Free energy of a mixed-spin Heisenberg cluster on a 3×3 torus

Quantum spins a, c, e, g, i of size 1/2 and b, d, f, h of size 1 have H = ΣJ S·S′ = a·b + a·c + a·d + a·g + b·c + b·e + b·h + c·f + c·i + d·e + d·f + d·g + e·f + e·h + f·i + g·h + g·i + h·i. With ħ and Boltzmann's constant 1, bound F = −T ln Z at T = 1.

Bounds are rounded outwards (lower ones down, upper ones up), and the gaps between them come from the printed numbers.

There are 2⁵ × 3⁴ = 2592 states. With X = S(S + 1) = 3/4 and 2, the means mₙ of Hⁿ over them are m₁ = 0, m₂ = ΣJ²XX′/3 = (12×(3/4)×2 + 4×(3/4)² + 2×2²)/3 = 113/12 and, with six triangles, abc, adg, beh, cfi, def and ghi, m₃ = (2/3)ΣΠ(JX) − ΣJ³XX′/6 = (2/3)(4×9/8 + 2×3) − (113/4)/6 = 55/24. Exact integer traces give the next ones as 730/3, 18815/72, 29290/3, 3404681/144.

Adding angular momenta, a·(b + d) ≥ −3/2, c·(a + b + f + i) ≥ −2, g·(a + d + h + i) ≥ −2, (b·e + b·h + e·h) ≥ −2, (d·e + d·f + e·f) ≥ −2 and i·(f + h) ≥ −3/2, so H ≥ −11. Parallel spins give the ceiling 9.

Z/2592 is the mean over the spectrum of φ(x) = exp(−x), whose derivatives alternate in sign. A Gauss, Radau or Lobatto rule replaces the spectrum by a few weighted nodes with the same first K moments. It fixes none, one or both of those two ends as nodes, and the others are the roots of an orthogonal polynomial. By Hermite's remainder it overestimates Z if it has a node at −11, and otherwise underestimates it.
K = 2: Radau gives (113/1565) φ(−11) + 0.9278 φ(113/132) ≈ 4323.2 + 0.4, so F ≥ −16.233.
   Radau gives (972/1085) φ(−113/108) + (113/1085) φ(9) ≈ 2.551 + 1×10⁻⁵, so F ≤ −8.796.
K = 3: Lobatto gives 0.03388 φ(−11) + 0.9011 φ(−0.2358) + 0.06502 φ(9) ≈ 2029 + 1 + 8×10⁻⁶, so F ≥ −15.476.
   Gauss, from the roots of 1356x² − 330x − 12769, gives 0.519811 φ(−2.94939) + 0.4802 φ(3.193) ≈ 9.925 + 0.020, so F ≤ −10.157.
K = 4: Radau, from the roots of 619748x² − 1127214x − 5000111, gives 0.010145 φ(−11) + 0.62713 φ(−2.073) + 0.36272 φ(3.892) ≈ 607.4 + 5.0 + 0.007, so F ≥ −14.278.
   Radau, from the roots of 376388x² + 707266x − 2708471, gives 0.36528 φ(−3.7818) + 0.6102 φ(1.903) + 0.02448 φ(9) ≈ 16.03 + 0.09 + 3×10⁻⁶, so F ≤ −10.640.
K = 5: Lobatto, from the roots of x² + 0.5295x − 7.514, gives 0.004572 φ(−11) + 0.4620 φ(−3.019) + 0.5154 φ(2.489) + 0.01802 φ(9) ≈ 273.7 + 9.5 + 0.04 + 2×10⁻⁶, so F ≥ −13.507.
   Gauss, from the roots of x³ − 1.17144x² − 25.5556x + 8.73940, gives 0.22027 φ(−4.6835) + 0.63145 φ(0.3382) + 0.14828 φ(5.517) ≈ 23.82 + 0.45 + 0.0006, so F ≤ −11.049.
K = 6: Radau, from the roots of x³ − 3.214x² − 21.84x + 25.22, gives 0.0018941 φ(−11) + 0.3073 φ(−3.944) + 0.59016 φ(1.046) + 0.10068 φ(6.112) ≈ 113.4 + 15.9 + 0.2 + 0.0002, so F ≥ −12.724.
   Radau, from the roots of x³ + 2.38290x² − 18.8767x − 16.8374, gives 0.139270 φ(−5.33126) + 0.5565 φ(−0.8348) + 0.2935 φ(3.783) + 0.01073 φ(9) ≈ 28.787 + 1.282 + 0.007 + 1×10⁻⁶, so F ≤ −11.263.

Twenty traces took 6 s. Gaps are relative to −T ln 2592 − F, which is 3.62 at the last row's midpoint, and some odd K are skipped.
K | F ≥ | F ≤ | gap
6 | −12.724 | −11.263 | 40%
7 | −12.113 | −11.373 | 20%
8 | −11.779 | −11.438 | 9.4%
9 | −11.578 | −11.460 | 3.3%
10 | −11.518 | −11.473 | 1.2%
12 | −11.4823 | −11.4783 | 0.11%
14 | −11.47909 | −11.47883 | 0.0072%
16 | −11.478880 | −11.478866 | 0.00039%
17 | −11.4788703 | −11.4788680 | 6.4×10⁻⁵%
For the lower bound at K = 6, the bond-by-bond floor −19 gives −17.247, and the floor −7.77 from a certified diagonalization gives −11.767.

The susceptibility has χT = tr M²e^(−H/T)/Z, with M = ΣSᶻ. The same rules bound that trace, on the spectrum weighted by M², and it is divided by the opposite bound on Z. The mean of M² over all states is ΣX/3 = 47/12, that of M²H is (2/9)ΣJXX′ = 113/18, and higher powers of H give 775/16, 19463/96, 177695/108, 25945087/2592. With K = 12:
T | F ≥ | F ≤ | χT ≥ | χT ≤
4 | −32.579 | −32.578 | 2.665 | 2.666
2 | −17.861 | −17.860 | 1.893 | 1.894
1 | −11.483 | −11.478 | 1.10 | 1.12
1/2 | −9.55 | −9.05 | 0.21 | 2.74
1/4 | −10.19 | −8.09 | 4×10⁻⁵ | no useful bound